Sn⁴⁰⁺ with a weaker or stronger exclusion principle

Sn⁴⁰⁺ (neon-like tin) has 10 electrons and a fixed nucleus, with H = Σᵢ(−½∇ᵢ² − 50/rᵢ) + W (continuum, nonrelativistic, atomic units), where W sums 1/rᵢⱼ over 45 pairs. Suppose that the electrons were fermions with g spin states: g = 2 is the real case, and g = 10 has the same lowest energy as bosons. Bound the lowest energy E(g) for g = 1, 2, 5, 6 and 10.

Bounds on energies and on their ratios are rounded outwards (lower ones down, upper ones up). Gaps and percentages come from the printed numbers.

Without W, shell n holds gn² particles at −1250/n²:

g | shell populations | Σ 1/(2n²) | E(g) ≥
1 | 1, 4, 5 | 23/18 | −3194.5
2 | 2, 8 | 2 | −5000.0
5 | 5, 5 | 25/8 | −7812.5
6 | 6, 4 | 7/2 | −8750.0
10 | 10 | 5 | −12500.0

Smearing the 10 electrons to Gaussians of width s lowers their repulsion, and their difference from a screening charge (charges q shaped like exp(−r²/a²)) has a positive Coulomb energy. Dropping that square gives Onsager's inequality W ≥ Σᵢu(rᵢ) − D, with u(r) = maxₛ[Σq erf(r/√(a² + s²))/r − 1/(√(2π)s)] and D = ΣΣqq′/√(π(a² + a′²)). That leaves independent electrons, whose lowest levels we add up. This holds for every g, with g(2l + 1) places in each level of −½∇² − 50/r + u.

For g = 1, (q, a) = (1.25, 0.043), (3.38, 0.1), (5.32, 0.26) gives D ≤ 248.61 and, per electron, the lower bounds 1s −1180.89, 2s −262.92, 2p³ −258.99, 3s −107.54, 3p³ −105.76, 3d −102.56, so E(1) ≥ −2748.16 − 248.61 ≥ −2996.8. Hartree–Fock for 1s 2s 2p³ 3s 3p³ 3d gives E(1) ≤ −2967.4.

For g = 2, (q, a) = (1.51, 0.029), (4.1, 0.076), (4.38, 0.14) gives D ≤ 439.56 (the unrounded sum of self-energies near 31.4, 88.2, 54.7 and cross terms near 85.9, 52.2, 127) and, per electron, the lower bounds 1s² −1140.23, 2s² −246.28, 2p⁶ −238.90, so E(2) ≥ −4206.42 − 439.56 ≥ −4646.0. Hartree–Fock for 1s² 2s² 2p⁶ gives E(2) ≤ −4577.0.

For g = 5, (q, a) = (2.17, 0.019), (2.92, 0.04), (4.87, 0.13) gives D ≤ 626.89 and, per electron, the lower bounds 1s⁵ −1098.54, 2s⁵ −240.86, so E(5) ≥ −6697.00 − 626.89 ≥ −7323.9. Hartree–Fock for 1s⁵ 2s⁵ gives E(5) ≤ −7187.0.

For g = 6, (q, a) = (2.33, 0.018), (3.63, 0.038), (4.01, 0.13) gives D ≤ 736.59 and, per electron, the lower bounds 1s⁶ −1080.99, 2s⁴ −237.94, so E(6) ≥ −7437.70 − 736.59 ≥ −8174.3. Hartree–Fock for 1s⁶ 2s⁴ gives E(6) ≤ −8011.3.

For g = 10, (q, a) = (1.71, 0.014), (5.41, 0.027), (2.86, 0.051) gives D ≤ 1329.89 (the unrounded sum of self-energies near 83.3, 432, 64.0 and cross terms near 343, 104, 303) and, per electron, the lower bounds 1s¹⁰ −1009.82, so E(10) ≥ −10098.20 − 1329.89 ≥ −11428.1. Hartree–Fock for 1s¹⁰ gives E(10) ≤ −11138.7. By hand, 10 copies of exp(−ζr) with ζ = 50 − 5 × 9/16 = 47.1875 give −10ζ²/2 ≤ −11133.3.

Each gap, split by evaluating the steps in the determinant, against its exchange and self-interaction energy X (uncertified):

g | gap | gap/upper bound's size | smearing loss | dropped square | the rest | X | gap/X
1 | 29.4 | 0.99% | 11.7 | 17.4 | 0.3 | 59.9 | 0.49
2 | 69.0 | 1.5% | 32.9 | 35.6 | 0.5 | 82.2 | 0.84
5 | 136.9 | 1.9% | 67.3 | 68.7 | 0.9 | 97.6 | 1.4
6 | 163.0 | 2.0% | 79.1 | 82.9 | 1.0 | 108 | 1.5
10 | 289.4 | 2.6% | 135.0 | 152.3 | 2.1 | 146 | 2.0

Thomas–Fermi theory would make E proportional to g^(2/3), which ratios of the bounds can test.

g | (g/2)^(2/3) | E(g)/E(2), certified | that scaling is
1 | 0.630 | 0.638 to 0.655 | too small
5 | 1.842 | 1.546 to 1.601 | too large
6 | 2.080 | 1.724 to 1.786 | too large
10 | 2.924 | 2.397 to 2.497 | too large

So the exclusion principle costs Sn⁴⁰⁺ between 6492.7 and 6851.1 hartree.